Density-matrix bounds for H₂PPH⁻ as the P1–P2 bond stretches, (6e, 6o)

The model geometry is Cs, with these bond lengths in Å: P1–P2 2.17; P1–H1 1.44; P2–H2, P2–H3 1.45. Angles: H2–P2–P1 105°, H1–P1–P2 91°. Dihedral: H2–P2–P1–H1 −133°. From there P1–P2 is set to r = 1.8, 2.17, 2.6, 3.1, 3.7, 4.3 and 5.4 Å, the pieces moving rigidly. At each point H is the Coulomb Hamiltonian of 6 electrons in the 6 natural orbitals of a ¹A′ CASSCF/cc-pVDZ solution, with 14 inner orbitals (11 a′, 3 a″) kept full. This finite model is defined by its integrals in double precision, and its lower bounds say nothing about the continuum.

Orbitals at 2.17 Å (Cs labels; main atomic weights):
1 (a′): σ(P1–P2); P2 3p 39%, P1 3p 34%
2 (a′): σ(P–P, P–H); P2 3p 47%, H2/H3 1s 39%
3 (a″): σ(P2–H2, P2–H3); H2/H3 1s 58%, P2 3p 39%
4 (a′): σ*(P–P, P–H); H2/H3 1s 43%, P2 3p 25%, P2 3s 20%
5 (a″): σ*(P2–H2, P2–H3); P2 3p 49%, H2/H3 1s 41%
6 (a′): σ*(P1–P2); P1 3p 39%, P2 3p 37%, non-valence 12%

E(r) is H's lowest singlet eigenvalue, in millihartree (mEh) from −683.200 hartree. The correlation energy will mean its depth below the restricted Hartree–Fock solution of H that is reached from Φ, the closed-shell determinant of these orbitals with most weight in that state. How do the lower bounds hold up along this path, and do MP2 or coupled cluster fall below them?

Energy bounds are rounded outwards (lower ones down, upper ones up), and MP2, CCSD and CCSD(T) energies towards E. The bounds' gaps, and the percentages that follow, come from the printed numbers.

⟨H⟩ is linear in the one- and two-electron density matrices (the moments), so its minimum under conditions that every state obeys is a lower bound, here certified in interval arithmetic. The minimizing moments are called the optimum. With annihilators a, occupations n = a†a and their total N, ⟨B†B⟩ ≥ 0 for any linear combination B of monomials aa (D), a†a† (Q) or a†a (G). For aaa (T1) or a†aa (T2), the three-electron terms cancel in ⟨B†B + BB†⟩ ≥ 0. The moments are spin-invariant, and obey the sum rules ⟨X(N − 6)⟩ = ⟨XS_z⟩ = 0 for X = 1 or a†a.

Full CI gives the trial state Ψ (¹A′), which is numerically exact, so the gaps below are the lower bounds' own slack.
r | natural occupations | weight of Φ | correlation energy | E ≤
1.8 Å | 1.99 1.98 1.98 0.02 0.02 0.01 | 0.98 | 35.9 | 40.958
2.17 Å | 1.98 1.98 1.97 0.02 0.02 0.02 | 0.97 | 41.7 | −41.423
2.6 Å | 1.98 1.97 1.94 0.06 0.02 0.02 | 0.95 | 49.7 | −29.123
3.1 Å | 1.98 1.97 1.87 0.13 0.03 0.02 | 0.91 | 59.2 | 1.872
3.7 Å | 1.98 1.97 1.71 0.29 0.03 0.03 | 0.83 | 72.7 | 29.061
4.3 Å | 1.98 1.97 1.45 0.55 0.03 0.03 | 0.70 | 91.3 | 42.825
5.4 Å | 1.98 1.97 1.11 0.89 0.03 0.03 | 0.54 | 116 | 49.125

Lower bounds, with each gap as a share of the correlation energy:
r | DQ | DQG | DQG+T1 | DQG+T1+T2
1.8 Å | −12.1 (148%) | 39.579 (3.8%) | 40.791 (0.47%) | 40.950 (0.022%)
2.17 Å | −105.2 (153%) | −43.61 (5.2%) | −41.685 (0.63%) | −41.438 (0.036%)
2.6 Å | −94.0 (131%) | −31.99 (5.8%) | −29.455 (0.67%) | −29.146 (0.046%)
3.1 Å | −58.9 (103%) | −1.36 (5.5%) | 1.540 (0.56%) | 1.846 (0.044%)
3.7 Å | −31.6 (83%) | 25.68 (4.7%) | 28.745 (0.43%) | 29.037 (0.033%)
4.3 Å | −18.9 (68%) | 39.73 (3.4%) | 42.504 (0.35%) | 42.809 (0.018%)
5.4 Å | −15.0 (55%) | 46.70 (2.1%) | 48.880 (0.21%) | 49.119 (0.0052%)
mean seconds | 0.02 | 0.05 | 0.08 | 0.4

Next is the DQG optimum, uncertified. An eigenvalue is the least value of a condition's mean square over B with coefficients of norm 1 (– if above −10⁻⁵).
r | DQG gap | largest difference from Ψ's occupations | T1 eigenvalue | T2 eigenvalue | gap closed by T1
1.8 Å | 1.379 | 0.0021 | −0.0016 | −0.0024 | 88%
2.17 Å | 2.187 | 0.0030 | −0.0029 | −0.0038 | 88%
2.6 Å | 2.867 | 0.0035 | −0.0043 | −0.0065 | 88%
3.1 Å | 3.232 | 0.0034 | −0.0053 | −0.0081 | 90%
3.7 Å | 3.381 | 0.0037 | −0.0059 | −0.0089 | 91%
4.3 Å | 3.095 | 0.016 | −0.0057 | −0.0090 | 90%
5.4 Å | 2.425 | 0.019 | −0.0058 | −0.0098 | 90%

At 2.17 Å, Ψ has the leading weights |222000⟩ 0.969, |211110⟩ 0.0065, |220020⟩ 0.0044 (digits are occupations of that point's natural orbitals, in order). The DQG optimum violates T2, for example on orbitals 1 [σ(P1–P2)], 4 [σ*(P–P, P–H)], 5 [σ*(P2–H2, P2–H3)] and 6 [σ*(P1–P2)]. Take B₁ = a†₆↓a₅↑a₁↑, B₂ = a†₄↓a₅↑a₁↑ and B₃ = a†₅↓a₄↑a₁↑ (braces are anticommutators).
rounded mean of | Ψ | DQG
{B₁†, B₁} = n₁↑n₅↑(1−n₆↓) + (1−n₁↑)(1−n₅↑)n₆↓ = n₆↓ + n₁↑n₅↑ − n₁↑n₆↓ − n₅↑n₆↓ | 0.0140 | 0.0146
{B₂†, B₂} = n₁↑(1−n₄↓)n₅↑ + (1−n₁↑)n₄↓(1−n₅↑) | 0.0089 | 0.0107
{B₃†, B₃} = n₁↑n₄↑(1−n₅↓) + (1−n₁↑)(1−n₄↑)n₅↓ | 0.0050 | 0.0028
{B₁†, B₂} = −[n₁↑n₅↑ − (1−n₁↑)(1−n₅↑)]a†₄↓a₆↓ = (1 − n₁↑ − n₅↑)a†₄↓a₆↓ | −0.0040 | −0.0036
{B₁†, B₃} = −[n₁↑ + (1−n₁↑)]a†₅↑a†₅↓a₆↓a₄↑ = −a†₅↑a†₅↓a₆↓a₄↑ | −0.0014 | −0.0019
{B₂†, B₃} = −[n₁↑ + (1−n₁↑)]a†₅↑a†₅↓a₄↓a₄↑ = −a†₅↑a†₅↓a₄↓a₄↑ | −0.0051 | −0.0057
For B = B₁ + 2B₂ + 3B₃, the last column gives ⟨B†B + BB†⟩ = 0.0146 + 4×0.0107 + 9×0.0028 − 4×0.0036 − 6×0.0019 − 12×0.0057 = −0.0116, against 0.0090 in Ψ. Alone, this 3×3 block gives E ≥ −43.53, closing 3.7% of the gap.

That optimum also violates T1, for example on orbitals 1 [σ(P1–P2)], 2 [σ(P–P, P–H)], 3 [σ(P2–H2, P2–H3)], 4 [σ*(P–P, P–H)] and 5 [σ*(P2–H2, P2–H3)]. Take B₁ = a₅↑a₂↑a₁↑ and B₂ = a₄↑a₃↑a₁↑.
rounded mean of | Ψ | DQG
{B₁†, B₁} = n₁↑n₂↑n₅↑ + (1−n₁↑)(1−n₂↑)(1−n₅↑) = 1 − n₁↑ − n₂↑ − n₅↑ + n₁↑n₂↑ + n₁↑n₅↑ + n₂↑n₅↑ | 0.0073 | 0.0072
{B₂†, B₂} = n₁↑n₃↑n₄↑ + (1−n₁↑)(1−n₃↑)(1−n₄↑) | 0.0040 | 0.0029
{B₁†, B₂} = [n₁↑ + (1−n₁↑)]a†₂↑a†₅↑a₄↑a₃↑ = a†₂↑a†₅↑a₄↑a₃↑ | 0.0050 | 0.0053
In the last column the cross term's size exceeds the Cauchy–Schwarz limit √(0.0072×0.0029) = 0.0046. For B = B₁ − 2B₂, ⟨B†B + BB†⟩ = 0.0072 + 4×0.0029 − 4×0.0053 = −0.0024, against 0.0033 in Ψ. Alone, this 2×2 block gives E ≥ −43.57, closing 1.8% of the gap.

At 3.7 Å, where the DQG gap is largest in mEh, Ψ has the leading weights |222000⟩ 0.832, |220200⟩ 0.141, |112011⟩ 0.0088. The DQG optimum violates T1, for example on orbitals 1, 2 [σ(P2–H2, P2–H3)] and 6 [σ*(P2–H2, P2–H3)]. Take B₁ = a₆↑a₂↓a₂↑ and B₂ = a₆↑a₁↓a₁↑.
rounded mean of | Ψ | DQG
{B₁†, B₁} = n₂↑n₂↓n₆↑ + (1−n₂↑)(1−n₂↓)(1−n₆↑) = 1 − n₂↑ − n₂↓ − n₆↑ + n₂↑n₂↓ + n₂↑n₆↑ + n₂↓n₆↑ | 0.0099 | 0.0115
{B₂†, B₂} = n₁↑n₁↓n₆↑ + (1−n₁↑)(1−n₁↓)(1−n₆↑) | 0.0042 | 0.0026
{B₁†, B₂} = [n₆↑ + (1−n₆↑)]a†₂↑a†₂↓a₁↓a₁↑ = a†₂↑a†₂↓a₁↓a₁↑ | 0.0059 | 0.0081
In the last column the cross term's size exceeds the Cauchy–Schwarz limit √(0.0115×0.0026) = 0.0055. For B = B₁ − 2B₂, ⟨B†B + BB†⟩ = 0.0115 + 4×0.0026 − 4×0.0081 = −0.0105, against 0.0031 in Ψ. Alone, this 2×2 block gives E ≥ 25.87, closing 5.6% of the gap.

That optimum also violates T2, for example on orbitals 1 [σ(P2–H2, P2–H3)], 3 [σ(P1–P2)], 4 [σ*(P1–P2)] and 6 [σ*(P2–H2, P2–H3)]. Take B₁ = a†₃↓a₄↓a₁↑ and B₂ = a†₃↓a₆↓a₃↑.
rounded mean of | Ψ | DQG
{B₁†, B₁} = n₁↑(1−n₃↓)n₄↓ + (1−n₁↑)n₃↓(1−n₄↓) = n₃↓ − n₁↑n₃↓ + n₁↑n₄↓ − n₃↓n₄↓ | 0.1526 | 0.1494
{B₂†, B₂} = n₃↑(1−n₃↓)n₆↓ + (1−n₃↑)n₃↓(1−n₆↓) | 0.0015 | −0.0004
{B₁†, B₂} = [(1−n₃↓) + n₃↓]a†₁↑a†₄↓a₆↓a₃↑ = a†₁↑a†₄↓a₆↓a₃↑ | 0.0097 | 0.0178
The last column's −0.0004 for B₂ is already impossible, and the cross term makes it worse. For B = B₁ − 6B₂, ⟨B†B + BB†⟩ = 0.1494 − 36×0.0004 − 12×0.0178 = −0.0786, against 0.0902 in Ψ. Alone, this 2×2 block gives E ≥ 25.85, closing 5.0% of the gap.

At 5.4 Å, Ψ has the leading weights |222000⟩ 0.541, |220200⟩ 0.431, |112011⟩ 0.0060. The DQG optimum violates T2, for example on orbitals 1 [σ(P2–H2, P2–H3)], 3 [σ(P1–P2)], 4 [σ*(P1–P2)] and 6 [σ*(P2–H2, P2–H3)]. Take B₁ = a†₁↓a₃↓a₃↑ and B₂ = a†₆↑a₄↑a₃↑.
rounded mean of | Ψ | DQG
{B₁†, B₁} = (1−n₁↓)n₃↑n₃↓ + n₁↓(1−n₃↑)(1−n₃↓) = n₁↓ − n₁↓n₃↑ − n₁↓n₃↓ + n₃↑n₃↓ | 0.4433 | 0.4351
{B₂†, B₂} = n₃↑n₄↑(1−n₆↑) + (1−n₃↑)(1−n₄↑)n₆↑ | 0.0015 | −0.0008
{B₁†, B₂} = [n₃↑ + (1−n₃↑)]a†₃↓a†₆↑a₄↑a₁↓ = a†₃↓a†₆↑a₄↑a₁↓ | −0.0168 | −0.0326
The last column's −0.0008 for B₂ is already impossible, and the cross term makes it worse. For B = B₁ + 8B₂, ⟨B†B + BB†⟩ = 0.4351 − 64×0.0008 − 16×0.0326 = −0.1377, against 0.2705 in Ψ. Alone, this 2×2 block, the better of two tried, gives E ≥ 46.97, closing 11% of the gap.

MP2, CCSD (iterated from the CISD amplitudes) and CCSD(T) are floating-point values for the same H, on the restricted Hartree–Fock solution that Φ relaxes to. A value below a lower bound is marked with the first rung that shows it. Unmarked values lie above E.
r | HOMO–LUMO gap (hartree) | MP2 | CCSD | CCSD(T)
1.8 Å | 0.98 | 52.4 | 40.992 | 40.971
2.17 Å | 0.84 | −27.5 | −41.381 | −41.404
2.6 Å | 0.54 | −11.0 | −29.056 | −29.089
3.1 Å | 0.37 | 25.7 | 2.000 | 1.912
3.7 Å | 0.26 | 61.0 | 29.33 | 28.957 < DQG+T1+T2
4.3 Å | 0.19 | 86.2 | 43.19 | 41.55 < DQG+T1
5.4 Å | 0.12 | 105.7 | 49.210 | 38.0 < DQG
CCSD(T) is below this H's exact energy at 3.7 Å, 4.3 Å and 5.4 Å, at 5.4 Å by at least 49.119 − 38.0 = 11.119 mEh (9.6% of the correlation energy).

One point's lower bound and another's upper bound enclose E(5.4 Å) − E(2.17 Å), which the trial energies put at 90.548.
conditions | at least | at most | width over that
DQG | 46.70 − (−41.423) = 88.123 | 49.125 − (−43.61) = 92.735 | 5.1%
DQG+T1 | 48.880 − (−41.423) = 90.303 | 49.125 − (−41.685) = 90.81 | 0.56%
DQG+T1+T2 | 49.119 − (−41.423) = 90.542 | 49.125 − (−41.438) = 90.563 | 0.023%
DQG proves that 2.17 Å is the lowest of these points in this orbital space, whereas DQ cannot rule out 2.6 Å or 3.1 Å.